Bounds on the magnetization curve of the spin-1/2 Heisenberg antiferromagnet on a bond-depleted simple cubic lattice, J = (1, 1/3, 1/2)

Spins 1/2 sit on an infinite simple cubic lattice with 1/4 of its bonds removed. Its 3D cell has eight sites (A1, A2, B1 to B6), and B1(0,0,1) is B1 shifted by (0,0,1) cells. Each cell's 18 bonds form three symmetry classes:
class 1, J₁ = 1: A1–B1, A1–B3, A1–B4, A2–B2, A2–B5, A2–B6 (making three-arm stars)
class 2, J₂ = 1/3: B1–B2, B1–B6, B2–B4, B3–B5, B3–B6, B4–B5 (making hexagons)
class 3, J₃ = 1/2: A1–B1(0,0,1), A1–B3(0,−1,0), A1–B4(−1,0,0), A2–B2(0,1,0), A2–B5(0,0,−1), A2–B6(1,0,0) (making three-arm stars)
H = Σ J Sᵢ·Sⱼ − h Σ Sᶻᵢ counts each bond once, with ħ = 1. Bound the ground-state energy per site e at every h ≥ 0, and the field h* at which all spins become polarized.

Decimal bounds and ranges are rounded outwards (lower ends down, upper ends up). Gaps and the trial energy's size come from the rounded bounds.

Let c₁, c₂, c₃ be the mean of ⟨S·S⟩ over each class, and m that of ⟨Sᶻ⟩, which by site letter is m = (1/4)m(A) + (3/4)m(B). Then e = (3/4)c₁ + (1/4)c₂ + (3/8)c₃ − hm. A piece with total spin T has Tᶻ ≤ T, so any rising line under its levels, plotted against T, is an operator inequality in Tᶻ. Averaged over the piece's symmetry copies, it holds for these means in any state. S₁, S₂, … are a piece's spins as listed, and a sum of spins shares its letter with its quantum number.

The bond A1–B1 has levels −3/4, 1/4 at T = 0, 1, so c₁ ≥ max[−3/4, m(A) + m(B) − 3/4].
The bond B1–B2 likewise gives c₂ ≥ max[−3/4, 2m(B) − 3/4].
The bond A1–B1(0,0,1) likewise gives c₃ ≥ max[−3/4, m(A) + m(B) − 3/4].
(a) On the four-arm star {A1, B1, B3, B4, B1(0,0,1)}, K = S₂+S₃+S₄+S₅ and T = S₁+K give S₁·K = (1/2)T(T+1) − (1/2)K(K+1) − 3/8. Its lowest level for each T is −1, −3/2, 1 at T = 1/2, 3/2, 5/2, and Tᶻ averages to m(A) + 4m(B). So
  3c₁ + c₃ ≥ max[−3/2, (5/2)m(A) + 10m(B) − 21/4].
(b) On the six-arm star {A1, B1, B3, B4, B1(0,0,1), B3(0,−1,0), B4(−1,0,0)}, K = S₂+…+S₇ and T = S₁+K give S₁·K = (1/2)T(T+1) − (1/2)K(K+1) − 3/8. Its lowest level for each T is −1, −3/2, −2, 3/2 at T = 1/2, 3/2, 5/2, 7/2, and Tᶻ averages to m(A) + 6m(B). So
  3c₁ + 3c₃ ≥ max[−2, (7/2)m(A) + 21m(B) − 43/4].
(c) On the three-arm star {A1, B1, B3, B4}, K = S₂+S₃+S₄ and T = S₁+K give S₁·K = (1/2)T(T+1) − (1/2)K(K+1) − 3/8. Its lowest level for each T is −3/4, −5/4, 3/4 at T = 0, 1, 2, and Tᶻ averages to m(A) + 3m(B). So
  3c₁ ≥ max[−5/4, 2m(A) + 6m(B) − 13/4].

Minimizing e under these, with c₁ ≤ 1/4, c₂ ≤ 1/4, c₃ ≤ 1/4, |m(A)| ≤ 1/2 and |m(B)| ≤ 1/2, gives a broken line:
h | optimal c₁, c₂, c₃ | optimal m(A), m(B) | e ≥
0 to 1 | −5/12, −3/4, −1/4 | 1/3, 0 | −19/32 − (1/12)h
1 to 4/3 | −5/12, −1/12, −1/4 | 0, 1/3 | −41/96 − (1/4)h
4/3 to 8/3 | −1/3, −1/24, −1/3 | 1/16, 17/48 | −37/96 − (9/32)h
8/3 to 61/18 | −15/52, 11/156, −59/156 | −1/26, 16/39 | −425/1248 − (31/104)h
above 61/18 | 1/4, 1/4, 1/4 | 1/2, 1/2 | 11/32 − (1/2)h
As e is concave in h, and its slope is at least −1/2, only the corners need proof, each by a positive combination of the inequalities:
  h = 0: e = (1/4)c₂ + (3/16)(3c₁ + c₃) + (3/16)(c₁ + c₃) ≥ −3/16 − 9/32 − 1/8 = −19/32
  h = 1: e = (1/4)(c₁ − m(A) − m(B)) + (1/4)(c₂ − 2m(B)) + (1/16)(3c₁ + c₃) + (5/16)(c₁ + c₃) ≥ −3/16 − 3/16 − 3/32 − 5/24 = −65/96
  h = 4/3: e = (1/4)(c₁ − m(A) − m(B)) + (1/4)(c₂ − 2m(B)) + (3/8)(c₁ + c₃) + (1/24)(3c₁ − 2m(A) − 6m(B)) ≥ −3/16 − 3/16 − 1/4 − 13/96 = −73/96
  h = 8/3: e = (1/4)(c₂ − 2m(B)) + (1/4)(c₃ − m(A) − m(B)) + (1/8)(c₁ + c₃) + (5/24)(3c₁ − 2m(A) − 6m(B)) ≥ −3/16 − 3/16 − 1/12 − 65/96 = −109/96
  h = 61/18: e = (1/4)(c₂ − 2m(B)) + (23/72)(c₃ − m(A) − m(B)) + (1/36)(6c₁ + 2c₃ − 5m(A) − 20m(B)) + (7/36)(3c₁ − 2m(A) − 6m(B)) ≥ −3/16 − 23/96 − 7/24 − 91/144 = −389/288

Trial states give upper bounds. In the cone state the spins have azimuth 0° at A1, 180° at A2, 180° at B1, 0° at B2, 180° at B3, 180° at B4, 0° at B5, 0° at B6 in every cell, and one polar angle θ. So e ≤ −(11/32) sin²θ + (11/32) cos²θ − (1/2)h cos θ, which is least at cos θ = (4/11)h, up to 1.
State 1 has A1, B2, B5 and B6 down and the rest up: c₁ = −1/4, c₂ = −1/4, c₃ = −1/4 and m = 0, so e ≤ −11/32.
State 2 has A1 and A2 down and the rest up: c₁ = −1/4, c₂ = 1/4, c₃ = −1/4 and m = 1/4, so e ≤ −7/32 − (1/4)h.
State 3 has all spins up: c₁ = 1/4, c₂ = 1/4, c₃ = 1/4 and m = 1/2, so e ≤ 11/32 − (1/2)h.

The pieces are added one at a time below. Gaps are relative to 0.343, the size of the trial energy at h = 0. The last column is what the inequalities allow once e is at most the trial energy, before that is rounded.
h | e ≥ from bonds | with (a) | with (b) | with (c) | e ≤ | gap | m over its saturated value
0 | −1.032 | −0.657 | −0.594 | −0.594 | −0.343 (state 1) | 73% | ≤ 0.60
0.5 | −1.032 | −0.657 | −0.636 | −0.636 | −0.366 (cone) | 79% | ≤ 0.69
1 | −1.032 | −0.704 | −0.678 | −0.678 | −0.468 (state 2) | 61% | ≤ 0.74
1.5 | −1.157 | −0.844 | −0.816 | −0.808 | −0.593 (state 2) | 63% | ≤ 0.81
2 | −1.282 | −0.985 | −0.963 | −0.948 | −0.718 (state 2) | 67% | 0.12 to 0.91
2.5 | −1.407 | −1.125 | −1.111 | −1.089 | −0.911 (cone) | 52% | 0.31 to 0.99
3 | −1.532 | −1.266 | −1.259 | −1.235 | −1.156 (state 3) | 23% | 0.47 to 1.00

Above h = 61/18 the lower bound equals the polarized state's energy, so h* ≤ 61/18. The cone is lower than that state up to h = 11/4. Small tilts εu, with u = 5, −5, −2, 2, −2, −2, 2, 2 on A1, A2, B1, B2, B3, B4, B5, B6, do better. As Σ(uᵢ − uⱼ)² is 294, 96 and 294 by class, they change a cell's energy by ε²/2 times hΣSᵢuᵢ² − ΣJSᵢSⱼ(uᵢ − uⱼ)² = 37h − 473/4, which is negative for h < 473/148. So 3.195 ≤ h* ≤ 3.389.